Ternary alloy on the body-centred tetragonal lattice: how to share the energy among clusters

The infinite body-centred tetragonal lattice consists of the integer points (x, y, z) with all three coordinates even or all odd, with metric R² = x² + y² + 3z². Each site holds an atom X, Y or Z. An X or Y has the energy −μ, and a pair of them has V, labelled by its symmetry class and species. Z has no energy.

class | R² | example | pairs per site
1 | 4 | (0,0,0) to (2,0,0) | 2
2 | 5 | (0,0,0) to (1,1,1) | 4

Bound the ground-state energy per site, E₀, for (V₁_XX, V₁_YY, V₁_XY, V₂_XX, V₂_YY, V₂_XY, μ_X, μ_Y) = (3, 2, −1, 2, 1, 1, 4, 3), (4, 3, 1, 3, 1, 1, 15, 14) and (3, 1, 1, 2, 1, −1, 3, 2).

With θ and P the fractions of sites and of ordered pairs that hold those species, the energy per site is E = 2V₁_XX P₁_XX + 2V₁_YY P₁_YY + 4V₁_XY P₁_XY + 4V₂_XX P₂_XX + 4V₂_YY P₂_YY + 8V₂_XY P₂_XY − μ_X θ_X − μ_Y θ_Y. If a cluster's energy ε averages to E over its symmetry images, then E₀ ≥ min ε. Equal shares divide each coefficient by the number of such terms in the cluster. Optimized shares, from a linear program, move weight between terms that are congruent under the lattice's symmetries. Consistent marginals also allow differences of congruent products that are not in H, which average to zero too. Every bound is checked exactly on all states. The clusters need not be nested, and a site's letter also stands for its value.

sites | cluster | terms in θ_X, θ_Y, P₁_XX, P₁_YY, P₁_XY, P₂_XX, P₂_YY, P₂_XY | states up to symmetry
4 | a (0,0,0), b (2,0,0), c (1,−1,1), d (1,1,1) | 4, 4, 2, 2, 4, 4, 4, 8 | 21
6 | a (1,1,−1), b (0,0,0), c (2,0,0), d (0,2,0), e (2,2,0), f (1,1,1) | 6, 6, 4, 4, 8, 8, 8, 16 | 126
8 | a (1,−1,−1), b (1,1,−1), c (0,0,0), d (2,0,0), e (1,−1,1), f (1,1,1), g (0,0,2), k (2,0,2) | 8, 8, 4, 4, 8, 12, 12, 24 | 1035

The 4-site cluster can be checked by hand. The table below lists its states up to symmetry, with their sums of the terms in θ_X, θ_Y, P₁_XX, P₁_YY, P₁_XY, P₂_XX, P₂_YY, P₂_XY, and their energies.
For (3, 2, −1, 2, 1, 1, 4, 3), equal shares for (θ_X, θ_Y, P₁_XX, P₁_YY, P₁_XY, P₂_XX, P₂_YY, P₂_XY) are (−1, −3/4, 3, 2, −1, 2, 1, 1), which gives ε₁ ≥ −11/4.
For (4, 3, 1, 3, 1, 1, 15, 14), equal shares are (−15/4, −7/2, 4, 3, 1, 3, 1, 1), which gives ε₂ ≥ −31/4.
For (3, 1, 1, 2, 1, −1, 3, 2), equal shares are (−3/4, −1/2, 3, 1, 1, 2, 1, −1), which gives ε₃ ≥ −11/4.

abcd | sums of its terms | 4ε₁ | 4ε₂ | 4ε₃
ZZZZ | 0, 0, 0, 0, 0, 0, 0, 0 | 0 | 0 | 0
ZZZX | 1, 0, 0, 0, 0, 0, 0, 0 | −4 | −15 | −3
ZZZY | 0, 1, 0, 0, 0, 0, 0, 0 | −3 | −14 | −2
ZZXX | 2, 0, 1, 0, 0, 0, 0, 0 | 4 | −14 | 6
ZZXY | 1, 1, 0, 0, 1, 0, 0, 0 | −11 | −25 | −1
ZZYY | 0, 2, 0, 1, 0, 0, 0, 0 | 2 | −16 | 0
ZXZX | 2, 0, 0, 0, 0, 1, 0, 0 | 0 | −18 | 2
ZXZY | 1, 1, 0, 0, 0, 0, 0, 1 | −3 | −25 | −9
ZXXX | 3, 0, 1, 0, 0, 2, 0, 0 | 16 | −5 | 19
ZXXY | 2, 1, 0, 0, 1, 1, 0, 1 | −3 | −24 | 0
ZXYY | 1, 2, 0, 1, 0, 0, 0, 2 | 6 | −23 | −11
ZYZY | 0, 2, 0, 0, 0, 0, 1, 0 | −2 | −24 | 0
ZYXX | 2, 1, 1, 0, 0, 0, 0, 2 | 9 | −20 | −4
ZYXY | 1, 2, 0, 0, 1, 0, 1, 1 | −6 | −31 | −3
ZYYY | 0, 3, 0, 1, 0, 0, 2, 0 | 7 | −22 | 6
XXXX | 4, 0, 2, 0, 0, 4, 0, 0 | 40 | 20 | 44
XXXY | 3, 1, 1, 0, 1, 2, 0, 2 | 17 | −7 | 13
XXYY | 2, 2, 1, 1, 0, 0, 0, 4 | 22 | −14 | −10
XYXY | 2, 2, 0, 0, 2, 1, 1, 2 | −2 | −26 | 2
XYYY | 1, 3, 0, 1, 1, 0, 2, 2 | 7 | −25 | −1
YYYY | 0, 4, 0, 2, 0, 0, 4, 0 | 20 | −16 | 16

For (3, 2, −1, 2, 1, 1, 4, 3), take species Y where x + y + z ≡ 0 mod 4; species X for 2; otherwise species Z (4-site cell). Its moments (θ_X, θ_Y, P₁_XX, P₁_YY, P₁_XY, P₂_XX, P₂_YY, P₂_XY) are (1/4, 1/4, 0, 0, 1/4, 0, 0, 0), so E₀ ≤ −11/4. The table gives a lowest state of each cluster under equal shares, and its lower bounds. Gaps, in brackets, are relative to the ordering energy (a uniformly random configuration’s energy minus this one’s), 5/9 + 11/4 = 119/36. Consistent marginals gain nothing over optimized shares on these clusters. An entry “same” repeats the bound to its left.

sites | lowest state | equal | optimized
4 | ZZXY | −11/4 | same
6 | ZXYYXZ | −13/3 (48%) | −11/4
8 | ZZXYZZXY | −11/4 | same

So E₀ = −11/4. On 6 sites equal shares pick ZXYYXZ, which, averaged over the cluster's symmetries, gives ⟨bʸ⟩ = 1/2 but ⟨aʸ⟩ = 0 (aˣ is 1 if a holds X, and otherwise 0), although these are congruent.

For (4, 3, 1, 3, 1, 1, 15, 14), take species X where x + y + z ≡ 0 mod 4; species Z for 3; otherwise species Y (4-site cell). Its moments are (1/4, 1/2, 0, 0, 1/4, 0, 1/4, 1/8), so E₀ ≤ −31/4. Gaps, in brackets, are relative to the ordering energy, −5 + 31/4 = 11/4. Consistent marginals gain nothing over optimized shares on these clusters.

sites | lowest state | equal | optimized
4 | ZYXY | −31/4 | same
6 | YXYYXY | −25/3 (21%) | −31/4
8 | XYZYZYXY | −97/12 (12%) | −31/4

So E₀ = −31/4. On 6 sites equal shares pick YXYYXY, which gives ⟨aˣbʸ⟩ = 0 but ⟨aʸbˣ⟩ = 1/2.

For (3, 1, 1, 2, 1, −1, 3, 2), take species X where x + y + z ≡ 0 mod 4; species Z for 2; otherwise species Y (4-site cell). Its moments are (1/4, 1/2, 0, 1/2, 0, 0, 0, 1/4), so E₀ ≤ −11/4. Gaps, in brackets, are relative to the ordering energy, 1/9 + 11/4 = 103/36. Consistent marginals gain nothing over optimized shares on these clusters.

sites | lowest state | equal | optimized
4 | ZXYY | −11/4 | same
6 | XYYYYX | −13/3 (55%) | −11/4
8 | ZXYYXXYY | −71/24 (7.3%) | −11/4

So E₀ = −11/4. On 6 sites equal shares pick XYYYYX, which gives ⟨bˣ⟩ = 0 but ⟨aˣ⟩ = 1.

The linear programs for the two largest clusters took 0.06 s on 6 sites and 0.5 s on 8 sites.